Which solvable potential comes closest to a potential that changes its power in two dimensions?

In the continuum in two dimensions, H = −∇² + V(r) (ħ = 1, mass ½), with V(r) = 30r⁴/(1 + r²). With n radial nodes, bound the levels (n = 0, m = 0), (n = 0, |m| = 1), (n = 0, |m| = 2) and (n = 1, |m| = 1) by pointwise comparison with solvable potentials. Errors, in brackets, are relative to the kinetic energy.

Bounds are rounded outwards (lower ones down, upper ones up). Errors and the gap come from the printed numbers.

Let U be V plus the centrifugal term. If U − W ≥ c everywhere, min–max puts each level above c plus W's level, and U − W ≤ c puts it below. Each c is proved in interval arithmetic, for rounded parameters. Only some of the forms tried are listed. On each side the last is the best, leaving aside any that barely improves on a simpler one. Errors are measured from the middle of the node count's interval.

For n = 0, m = 0, U = 30r⁴/(1 + r²) − 0.25/r², and a validated node count gives 6.226 < E < 6.227, with a kinetic energy near 3.87.
- The oscillator form, W = s(s − 1)/r² + b²r², has the level b(4n + 2s + 1). With s = 0.5 and b = 3.46: W = −0.25/r² + 11.9716r² and U − W ≥ −1.516, tightest at r ≈ 0.54. Adding 3.46·2 ≈ 6.920 gives E ≥ 5.40 (21%).
- From below, the search found no gain from moving s away from 0.5 in the oscillator form.
- The trigonometric Rosen–Morse form, W = s(s − 1)α²/sin²(αr) − bα cot(αr), has the level −b²/(2n + 2s)² + α²(n + s)² inside a wall at π/α. With α = 2.7, s = 1.08 and b = 2.28: W = 0.629856/sin²(2.7r) − 6.156 cot(2.7r) and U − W ≤ 2.199, tightest at r ≈ 0.26 and 0.85. Adding 2.916² − (2.28/2.16)² ≈ 7.389 gives E ≤ 9.59 (87%).
The gap is 108%. This is how far the two best curves lie from U:
r | 0.075 | 0.21 | 0.43 | 0.7 | 0.98
probability inside r | 2% | 15% | 49% | 85% | 98%
oscillator, below | 1.45 | 1.04 | 0.17 | 0.48 | 4.13
trigonometric Rosen–Morse, above | 32.23 | 0.33 | 0.76 | 0.61 | 2.52

For n = 0, |m| = 1, U = 30r⁴/(1 + r²) + 0.75/r², and a validated node count gives 13.882 < E < 13.883, with a kinetic energy near 8.50.
- Oscillator, with s = 1.5 and b = 4.08: W = 0.75/r² + 16.6464r² and U − W ≥ −3.324, tightest at r ≈ 0.71. Adding 4.08·4 ≈ 16.320 gives E ≥ 12.99 (11%).
- Pseudoharmonic, with s = 2.07 and b = 5.48: W = 2.2149/r² + 30.0304r² and U − W ≤ −11.802, tightest at r ≈ 0.53. Adding 5.48·5.14 ≈ 28.167 gives E ≤ 16.37 (29%).
- Trigonometric Rosen–Morse, with α = 2.1, s = 1.94 and b = 4.67: W = 8.042076/sin²(2.1r) − 9.807 cot(2.1r) and U − W ≤ −0.36, tightest at r ≈ 0.40 and 0.90. Adding 4.074² − (4.67/3.88)² ≈ 15.149 gives E ≤ 14.79 (11%).

For n = 0, |m| = 2, U = 30r⁴/(1 + r²) + 3.75/r², and a validated node count gives 22.335 < E < 22.336, with a kinetic energy near 13.5.
- Oscillator, with s = 2.5 and b = 4.41: W = 3.75/r² + 19.4481r² and U − W ≥ −4.968, tightest at r ≈ 0.83. Adding 4.41·6 ≈ 26.460 gives E ≥ 21.49 (6.3%).
- The Morse form, W = α²b²(e^(−2α(r − s)) − 2e^(−α(r − s))), has the level −α²(b − n − ½)² if b > n + ½, on the whole line, which only lowers it. With α = 1, s = 0.694 and b = 9.73: W = 94.6729[e^(−2(r − 0.694)) − 2e^(−(r − 0.694))] and U − W ≥ 106.833, tightest at r ≈ 0.50 and 0.98. Adding −(1·9.23)² ≈ −85.193 gives E ≥ 21.64 (5.2%).
- Pseudoharmonic, with s = 3.2 and b = 5.48: W = 7.04/r² + 30.0304r² and U − W ≤ −16.59, tightest at r ≈ 0.70. Adding 5.48·7.4 ≈ 40.55 gives E ≤ 24.0 (12%).
- Trigonometric Rosen–Morse, with α = 1.7, s = 3.12 and b = 9.71: W = 19.115616/sin²(1.7r) − 16.507 cot(1.7r) and U − W ≤ −2.83, tightest at r ≈ 0.53 and 1.0. Adding 5.304² − (9.71/6.24)² ≈ 25.711 gives E ≤ 22.89 (4.1%).

For n = 1, |m| = 1, U = 30r⁴/(1 + r²) + 0.75/r², and a validated node count gives 32.49 < E < 32.50, with a kinetic energy near 19.2.
- Morse, with α = 1.1, s = 0.526 and b = 8.6: W = 89.4916[e^(−2.2(r − 0.526)) − 2e^(−1.1(r − 0.526))] and U − W ≥ 90.33, tightest at r ≈ 0.25 and 1.1. Adding −(1.1·7.1)² ≈ −61.00 gives E ≥ 29.3 (17%).
- Oscillator, with s = 1.5 and b = 4.62: W = 0.75/r² + 21.3444r² and U − W ≥ −6.43, tightest at r ≈ 0.93. Adding 4.62·8 ≈ 36.96 gives E ≥ 30.5 (10%).
- Oscillator, with s = 1.5 and b = 5.48: W = 0.75/r² + 30.0304r² and U − W ≤ 0, tightest at r = 0. Adding 5.48·8 ≈ 43.84 gives E ≤ 43.9 (59%).
- Pseudoharmonic, with s = 2.1 and b = 5.48: W = 2.31/r² + 30.0304r² and U − W ≤ −12.13, tightest at r ≈ 0.54. Adding 5.48·9.2 ≈ 50.42 gives E ≤ 38.3 (30%).
- Trigonometric Rosen–Morse, with α = 1.8, s = 2.09 and b = 8.21: W = 7.381044/sin²(1.8r) − 14.778 cot(1.8r) and U − W ≤ 5.55, tightest at r ≈ 0.34 and 1.2. Adding 5.562² − (8.21/6.18)² ≈ 29.17 gives E ≤ 34.8 (12%).

By these comparisons, the step from (n = 0, |m| = 2) up to (n = 1, |m| = 1) is between 7.6 and 13.2, which proves their order.